Onsager's bound for 200 line charges in a round harmonic trap

200 classical line charges (or point vortices) move in a plane, each of charge q = 1. A pair at distance r has the energy −qq′ ln r, and the trap gives each particle ρ²/2, where ρ is its distance from the centre. A charge 5 of the same sign is fixed at the centre. Enclose the lowest energy E₀.

Bounds are rounded outwards (lower ones down, upper ones up). Gaps come from the printed bounds.

Onsager's idea is to smear each charge over a disc of radius a. By Newton's theorem that can only lower the repulsions, and it adds the self-energy q²(1/8 − ½ ln a). The result is a charged fluid, whose energy is convex in its density, so it can't lie below the fluid's equilibrium.

The fluid. A layer that encloses the charge y balances at ρ² = y, and adds (y/2)(1 − ln y) per unit charge, whose integral is y²(3/8 − ¼ ln y). Here y runs from 5 to 205, so ρ runs from 2.2361 to 14.3178 and the energy is −40164.815.

Smearing also raises a particle's trap energy by (1/4)qa². The two costs are least at a² = q, when the disc has the fluid's density, and then total q²(3/8 − ½ ln a). So a = 1, and with the unrounded a each particle costs 0.375. Subtracting 75.000 gives E₀ ≥ −40239.815.

The best of 93 numerical descents gives −40239.815 ≤ E₀ ≤ −40239.137. Its particles lie at these ρ:
fluid | crystal | 2a | median distance to the nearest particle
2.24–14.32 | 200 at 3.01–13.60 | 2.00 | 1.80

Overlapping discs account for 14.2% of the gap (uncertified, from unrounded values): 435 pairs within 2.00, the closest at 1.67. The rest is the smeared crystal's energy above the fluid's. Relative to Σq² = 200, the gap is 0.34%. Other shapes, each at its best size, do no better:
smearing | lower bound | gap
hollow rings | −40249.5 | 5.2%
Gaussian clouds | −40243.68 | 2.3%